# Completing a square for each off-diagonal term: one C–C σ bond and one lone pair of crotonaldehyde with its C3–C4 bond stretched to 2.95 Å

Crotonaldehyde (C₄H₆O, SMILES C/C=C/C=O, with its heavy atoms numbered from the left), with its C3–C4 bond stretched from 1.46 to 2.95 Å. We keep 4 electrons in 3 localized RHF/6-31G orbitals, and freeze the other 34. Filled in the mean field: 1 = sp(O), 2 = σ(C3–C4). Empty: 3 = σ*(C3–C4).

H = Σ h_pq E_pq + ½ Σ (pq|rs) (E_pq E_rs − δ_qr E_ps), where E_pq = a†_p↑ a_q↑ + a†_p↓ a_q↓. It is defined by these rounded integrals, in units of 10 millihartree, with h_pq = h_qp and (pq|rs) = (qp|rs) = (rs|pq). Any others are zero.
h11 = −220, h22 = −120, h33 = −110, h12 = 3, h13 = 2, h23 = 15
(11|11) = 89, (11|22) = 22, (11|33) = 28, (22|22) = 39, (22|33) = 39, (33|33) = 43
(13|13) = 2, (23|23) = 15
(11|13) = −4, (11|23) = −7, (22|13) = 1, (22|23) = −2, (33|13) = 1, (33|23) = 1
(12|23) = 1

Proved bounds are rounded outwards, the gaps between them come from the printed numbers, and a number after “at most” is rounded up. Means, estimates and other approximate numbers below are rounded one at a time, so a list of them can miss its exact total in the last digit, and one that shows as zero may just be small. The bounds and gains that are used to compare choices come from unrounded coefficients, so a proof with rounded ones can differ from them. Choices that are combined are tuned again together, so their gains do not simply add.

The aim is to bound the lowest energy E with two up and two down electrons from below, by using the Cauchy–Schwarz inequality to trade every term that moves electrons for terms that only count them.

## A trial state

H is small enough to diagonalize numerically, so we use the ground state and its energy to choose a short trial state, allowing up to nine configurations and 30 determinants in all. For an upper bound, mix these configurations, where |2↑↓⟩ means a†_1↑ a†_1↓ a†_2↑ a†_3↓ acting on the vacuum, and so on:
φ1 = |220⟩
φ2 = |202⟩
φ3 = |2↑↓⟩ − |2↓↑⟩
φ4 = |022⟩
The determinant |220⟩ has the energy −2·220 − 2·120 + 89 + 39 + 4·22 = −464. By the Slater–Condon rules, the lower triangle of ⟨φi|H + 464|φj⟩ is
φ1: 0
φ2: 15, 44
φ3: −2, 4, 70
φ4: 2, 0, 0, 212
Take ψ = 100 φ1 − 31 φ2 + 4 φ3 − φ4. Then ⟨ψ|H + 464|ψ⟩ = −52376 and ⟨ψ|ψ⟩ = 10994, so E ≤ −464 − 52376/10994 ≤ −468.76.

## The terms to pay for

Write a1 = a_1↑ and b1 = a_1↓, x1 = a1†a1 and y1 = b1†b1 for their occupations, x1′ = 1 − x1, and so on. Let D be the part of H that is diagonal in these occupations. The ground state can be taken even or odd under reversing all spins. Then a term and its mirror image have the same mean, so we add their coefficients, and we average over each determinant and its mirror image. Measured from −464, D has the values
|220⟩ 0, |2↑↓⟩ 20, |202⟩ 44, |↑2↓⟩ 68, |↑↓2⟩ 86, |022⟩ 212

The amplitude of a single hop can depend on the other occupations. Wherever the hop can act, we can rewrite it by using x + x′ = 1 and the fixed numbers of electrons: the x′ add up to 1 and the y′ add up to 1. We choose the form whose pieces will be cheapest, which usually means factors that are rarely 1 in ψ:
a2†a1: 6 becomes 6 y1′ + 6 y2′ + 6 y3′
a3†a1: 4 − 8 y1 + 2 y2 + 2 y3 becomes 8 y1′ − 2 y2′ − 2 y3′
a3†a2: 30 − 14 x1 − 14 y1 − 4 y2 + 2 y3 becomes 14 y1′ + 4 y2′ − 2 y3′

The rest of H is then Σ t (X + X†), with these terms.

| term | X | t | 2t ⟨X⟩ in ψ |
| --- | --- | --- | --- |
| 1 | a1†b3†b2a2 | 2 | 0.00 |
| 2 | a1†b3†b1a3 | 2 | 0.00 |
| 3 | a2†b3†b2a1 | 2 | 0.00 |
| 4 | a2†b3†b2a3 | 15 | 0.04 |
| 5 | a3†b3†b1a1 | 2 | −0.04 |
| 6 | a3†b3†b2a2 | 15 | −8.46 |
| 7 | y1′a2†a1 | 6 | 0.00 |
| 8 | y2′a2†a1 | 6 | 0.00 |
| 9 | y3′a2†a1 | 6 | 0.00 |
| 10 | y1′a3†a1 | 8 | 0.00 |
| 11 | y2′a3†a1 | −2 | 0.00 |
| 12 | y3′a3†a1 | −2 | 0.00 |
| 13 | y1′a3†a2 | 14 | 0.00 |
| 14 | y2′a3†a2 | 4 | −0.09 |
| 15 | y3′a3†a2 | −2 | −0.15 |

## Choosing how to factor each term

If X = ±A†B, and α and β are positive with αβ ≥ t², then
α A†A + β B†B + t (X + X†) = (αA ± tB)†(αA ± tB)/α + (β − t²/α) B†B ≥ 0.
So the term can be traded for −α A†A − β B†B, which is diagonal. In a state where these two have the means p and q, the best ratio is α/β = q/p, and the trade costs 2|t| √(pq). We want the factoring with the smallest pq, among those with at most two fermion operators in each factor. To estimate p and q, use ψ, adding 0.001 to the probability of every determinant, without normalizing again, so that none is free.

Term 4, a2†b3†b2a3:
(b3a2)†(b2a3): ⟨x2y3⟩ ≈ 0.0055 and ⟨x3y2⟩ ≈ 0.0055, which costs about 0.17
−(b2†a2)†(b3†a3): ⟨x2y2′⟩ ≈ 0.00346 and ⟨x3y3′⟩ ≈ 0.00346, which costs about 0.10
(a3†a2)†(b3†b2): ⟨x2x3′⟩ ≈ 0.914 and ⟨y2y3′⟩ ≈ 0.914, which costs about 27.42
(b2†b3)†(a2†a3): ⟨y2′y3⟩ ≈ 0.092 and ⟨x2′x3⟩ ≈ 0.092, which costs about 2.76
−(a3†b3)†(a2†b2): ⟨x3′y3⟩ ≈ 0.00346 and ⟨x2′y2⟩ ≈ 0.00346, which costs about 0.10
(a3†b2†)†(a2†b3†): ⟨x3′y2′⟩ ≈ 0.00246 and ⟨x2′y3′⟩ ≈ 0.00246, which costs about 0.07
Take (a3†b2†)†(a2†b3†).

Term 6, a3†b3†b2a2:
(b3a3)†(b2a2): ⟨x3y3⟩ ≈ 0.0915 and ⟨x2y2⟩ ≈ 0.9137, which costs about 8.67
−(b2†a3)†(b3†a2): ⟨x3y2′⟩ ≈ 0.0894 and ⟨x2y3′⟩ ≈ 0.9116, which costs about 8.56
(a2†a3)†(b3†b2): ⟨x2′x3⟩ ≈ 0.0919 and ⟨y2y3′⟩ ≈ 0.9140, which costs about 8.69
(b2†b3)†(a3†a2): ⟨y2′y3⟩ ≈ 0.0919 and ⟨x2x3′⟩ ≈ 0.9140, which costs about 8.69
−(a2†b3)†(a3†b2): ⟨x2′y3⟩ ≈ 0.0894 and ⟨x3′y2⟩ ≈ 0.9116, which costs about 8.56
(a2†b2†)†(a3†b3†): ⟨x2′y2′⟩ ≈ 0.0884 and ⟨x3′y3′⟩ ≈ 0.9106, which costs about 8.51
Take (a2†b2†)†(a3†b3†).

Term 8, y2′a2†a1:
(b2†a2)†(b2†a1): ⟨x2y2′⟩ ≈ 0.0035 and ⟨x1y2′⟩ ≈ 0.0909, which costs about 0.21
−(a1†b2†)†(a2†b2†): ⟨x1′y2′⟩ ≈ 0.001 and ⟨x2′y2′⟩ ≈ 0.088, which costs about 0.11
(y2′)†(a2†a1): ⟨y2′⟩ ≈ 0.092 and ⟨x1x2′⟩ ≈ 0.092, which costs about 1.10
(a1†a2)†(y2′): ⟨x1′x2⟩ ≈ 0.003 and ⟨y2′⟩ ≈ 0.092, which costs about 0.20
Take −(a1†b2†)†(a2†b2†).

Term 15, y3′a3†a2:
(b3†a3)†(b3†a2): ⟨x3y3′⟩ ≈ 0.00346 and ⟨x2y3′⟩ ≈ 0.91159, which costs about 0.22
−(a2†b3†)†(a3†b3†): ⟨x2′y3′⟩ ≈ 0.0025 and ⟨x3′y3′⟩ ≈ 0.9106, which costs about 0.19
(y3′)†(a3†a2): ⟨y3′⟩ ≈ 0.914 and ⟨x2x3′⟩ ≈ 0.914, which costs about 3.66
(a2†a3)†(y3′): ⟨x2′x3⟩ ≈ 0.092 and ⟨y3′⟩ ≈ 0.914, which costs about 1.16
Take −(a2†b3†)†(a3†b3†).

## Balancing the squares

Factor the other terms by the same rule. The bound will be the lowest value of what is left of D, so no determinant may be lowered too far. Each proof is tuned with a small margin for rounding and a slight preference for small α and β, which can lower its bound a little. With the ratios that suit ψ, |2↑↓⟩ would be left at about −29.4. Shifting the ratios numerically, to make the lowest value as high as possible, gives these.

| term | t | X | α A†A | β B†B | slack in ψ |
| --- | --- | --- | --- | --- | --- |
| 1 | 2 | (a2†b2†)†(a1†b3†) | 0.19 x2′y2′ | 22 x1′y3′ | 0.02 |
| 2 | 2 | (a3†b1†)†(a1†b3†) | 2 x3′y1′ | 2 x1′y3′ | 0.00 |
| 3 | 2 | (a1†b2†)†(a2†b3†) | 20 x1′y2′ | 0.2 x2′y3′ | 0.00 |
| 4 | 15 | (a3†b2†)†(a2†b3†) | 15 x3′y2′ | 15 x2′y3′ | 0.09 |
| 5 | 2 | (a1†b1†)†(a3†b3†) | 185 x1′y1′ | 0.03 x3′y3′ | 0.01 |
| 6 | 15 | (a2†b2†)†(a3†b3†) | 46.4 x2′y2′ | 4.85 x3′y3′ | 0.01 |
| 7 | 6 | −(a1†b1†)†(a2†b1†) | 9.42 x1′y1′ | 3.83 x2′y1′ | 0.00 |
| 8 | 6 | −(a1†b2†)†(a2†b2†) | 114 x1′y2′ | 0.32 x2′y2′ | 0.03 |
| 9 | 6 | −(a1†b3†)†(a2†b3†) | 36.7 x1′y3′ | 0.99 x2′y3′ | 0.00 |
| 10 | 8 | −(a1†b1†)†(a3†b1†) | 20.8 x1′y1′ | 3.08 x3′y1′ | 0.00 |
| 11 | −2 | −(a1†b2†)†(a3†b2†) | 20 x1′y2′ | 0.2 x3′y2′ | 0.00 |
| 12 | −2 | −(a1†b3†)†(a3†b3†) | 70 x1′y3′ | 0.06 x3′y3′ | 0.05 |
| 13 | 14 | −(a2†b1†)†(a3†b1†) | 23.2 x2′y1′ | 8.45 x3′y1′ | 0.00 |
| 14 | 4 | −(a2†b2†)†(a3†b2†) | 2.15 x2′y2′ | 7.46 x3′y2′ | 0.11 |
| 15 | −2 | −(a2†b3†)†(a3†b3†) | 11 x2′y3′ | 0.37 x3′y3′ | 0.21 |

What is left of D is
|220⟩ −5.31, |2↑↓⟩ −4.925, |202⟩ −5.06, |↑2↓⟩ −4.115, |↑↓2⟩ −4.515, |022⟩ −3.22
Its lowest value gives E ≥ −464 − 5.31 = −469.31. That is at most 0.55 below the upper bound. The slacks in the table account for 0.53, and determinants that are left above the lowest for 0.02.

## Looking for better squares

No ratios can do much better with these squares, because they can't rule out a mixture of determinants with about these probabilities, each including its mirror image, in which the terms lower the energy by as much as the squares allow:
|220⟩ 0.858, |2↑↓⟩ 0.051, |202⟩ 0.089, |↑2↓⟩ 0.0014, |↑↓2⟩ 0.00049, |022⟩ 0.000098
These are rounded, and any under 0.000001 are left out, so they may not add up to exactly 1.

A new square can help only if it rules that mixture out.
- Another factoring can help only if its pq is smaller for the mixture.
- Putting 1 = a†a + aa† between A† and B, for any spin orbital, gives factors with one more fermion operator, which lower fewer determinants.
- A square of two products lets its term lower the energy, whatever its sign in ψ. If the term doesn't really lower the energy, add a third product that cancels the other two on ψ. Its cross terms change other terms' coefficients.

For each term, we scan all the other factorings, and all the ways to insert 1 just once in its present factoring, to find which cost least for the mixture. We also scan the terms' factors for a third product that cancels well. The candidates are the most promising few of each kind, judged by their costs and by the terms' signs in ψ.

With the best unrounded ratios, the squares so far give about −469.25. Here are the candidates that the scan picks, with costs from the unrounded probabilities, and each with the rise from that when all the ratios are balanced again (computed, not proved).
1. Factor some of term 2 as (b1†b3)†(a1†a3). Its cost for the mixture goes from 0.00 to 0.00. Rise: 0.00.
2. Factor some of term 3 as −(a1†b3)†(a2†b2). Its cost for the mixture goes from 0.01 to 0.01. Rise: 0.00.
3. Square a3†b2† + a2†b3† − 0.26 a2†b2† for term 4. That term's full cost for the mixture is 0.76, and it contributes 0.04 in ψ. Rise: 0.27.
4. Square a1†b3† − a2†b3† + 0.13 a2†b2† for term 9. That term's full cost for the mixture is 0.05, and it contributes 0.00 in ψ. Rise: 0.00.
5. Square a2†b2† − a3†b2† + 0.27 a3†b3† for term 14. That term's full cost for the mixture is 0.38, and it contributes −0.09 in ψ. Rise: 0.00.
We add them in turn, largest rise first, and keep up to four that each gain more than 0.03 plus 6% of the gap to the upper bound, both alone and on top of those already kept. If together they close less than 15% of that gap, we keep none.
Take candidate 3, for a bound of about −468.98.

What can't be ruled out now is a mixture of determinants with about these probabilities, each including its mirror image, in which the terms lower the energy by as much as the squares allow:
|220⟩ 0.890, |2↑↓⟩ 0.022, |202⟩ 0.087, |↑2↓⟩ 0.0011, |↑↓2⟩ 0.00040, |022⟩ 0.000099
These are rounded, and any under 0.000001 are left out, so they may not add up to exactly 1.

With the best unrounded ratios, the squares so far give about −468.98. Here are the candidates that the scan picks, with costs from the unrounded probabilities, and each with the rise from that when all the ratios are balanced again (computed, not proved).
1. Square a2†b2† + a1†b3† + 0.31 a3†b3† for term 1. That term's full cost for the mixture is 0.03, and it contributes 0.00 in ψ. Rise: 0.05.
2. Factor some of term 2 as (b1†b3)†(a1†a3). Its cost for the mixture goes from 0.00 to 0.00. Rise: 0.00.
3. Factor some of term 3 as −(a1†b3)†(a2†b2). Its cost for the mixture goes from 0.01 to 0.01. Rise: 0.00.
4. Square a1†b3† − a2†b3† + 0.13 a2†b2† for term 9. That term's full cost for the mixture is 0.03, and it contributes 0.00 in ψ. Rise: 0.00.
5. Square a2†b2† − a3†b2† + 0.27 a3†b3† for term 14. That term's full cost for the mixture is 0.25, and it contributes −0.09 in ψ. Rise: 0.00.
Take candidate 1, for a bound of about −468.93.

We allow only two rounds, so we stop here.

## The improved proof

With |A|² = A†A, subtract
7.7|a3†b2† + a2†b3† − 0.26 a2†b2†|², which takes 7.7 x3′y2′ + 7.7 x2′y3′ + 0.52052 x2′y2′ from D
2|a2†b2† + a1†b3† + 0.31 a3†b3†|², which takes 2 x2′y2′ + 2 x1′y3′ + 0.1922 x3′y3′ from D
That leaves t = 0 for term 1, t = 7.3 for term 4, t = 14.38 for term 6, t = −1.38 for term 12 and t = −0.004 for term 14.

| term | t | X | α A†A | β B†B | slack in ψ |
| --- | --- | --- | --- | --- | --- |
| 2 | 2 | (a3†b1†)†(a1†b3†) | 2 x3′y1′ | 2 x1′y3′ | 0.00 |
| 3 | 2 | (a1†b2†)†(a2†b3†) | 15 x1′y2′ | 0.27 x2′y3′ | 0.00 |
| 4 | 7.3 | (a3†b2†)†(a2†b3†) | 7.3 x3′y2′ | 7.3 x2′y3′ | 0.04 |
| 5 | 2 | (a1†b1†)†(a3†b3†) | 188 x1′y1′ | 0.03 x3′y3′ | 0.01 |
| 6 | 14.38 | (a2†b2†)†(a3†b3†) | 46 x2′y2′ | 4.5 x3′y3′ | 0.00 |
| 7 | 6 | −(a1†b1†)†(a2†b1†) | 8.14 x1′y1′ | 4.43 x2′y1′ | 0.00 |
| 8 | 6 | −(a1†b2†)†(a2†b2†) | 130 x1′y2′ | 0.28 x2′y2′ | 0.02 |
| 9 | 6 | −(a1†b3†)†(a2†b3†) | 39.3 x1′y3′ | 0.92 x2′y3′ | 0.00 |
| 10 | 8 | −(a1†b1†)†(a3†b1†) | 12.5 x1′y1′ | 5.12 x3′y1′ | 0.00 |
| 11 | −2 | −(a1†b2†)†(a3†b2†) | 15 x1′y2′ | 0.27 x3′y2′ | 0.00 |
| 12 | −1.38 | −(a1†b3†)†(a3†b3†) | 82 x1′y3′ | 0.03 x3′y3′ | 0.03 |
| 13 | 14 | −(a2†b1†)†(a3†b1†) | 16.2 x2′y1′ | 12.1 x3′y1′ | 0.00 |
| 14 | −0.004 | −(a2†b2†)†(a3†b2†) | 0.01 x2′y2′ | 0.01 x3′y2′ | 0.00 |
| 15 | −2 | −(a2†b3†)†(a3†b3†) | 18 x2′y3′ | 0.23 x3′y3′ | 0.09 |

What is left of D is
|220⟩ −4.9822, |2↑↓⟩ −4.735, |202⟩ −4.81052, |↑2↓⟩ −4.26, |↑↓2⟩ −4.315, |022⟩ 3.36
Its lowest value gives E ≥ −464 − 4.9822 = −468.9822. That is at most 0.23 below the upper bound. The slacks in the table account for 0.19, the squares of three products for 0.00, and determinants that are left above the lowest for 0.02. Rounding accounts for the remaining 0.02.

## Result

So, rounding outwards, −468.99 ≤ E ≤ −468.76 is proved for this Hamiltonian. The window is 0.23 wide (about 2.3 millihartree), against the 4.76 by which the upper bound lies below the lowest determinant. Diagonalizing in floating point gives E ≈ −468.80, which isn't part of the proof.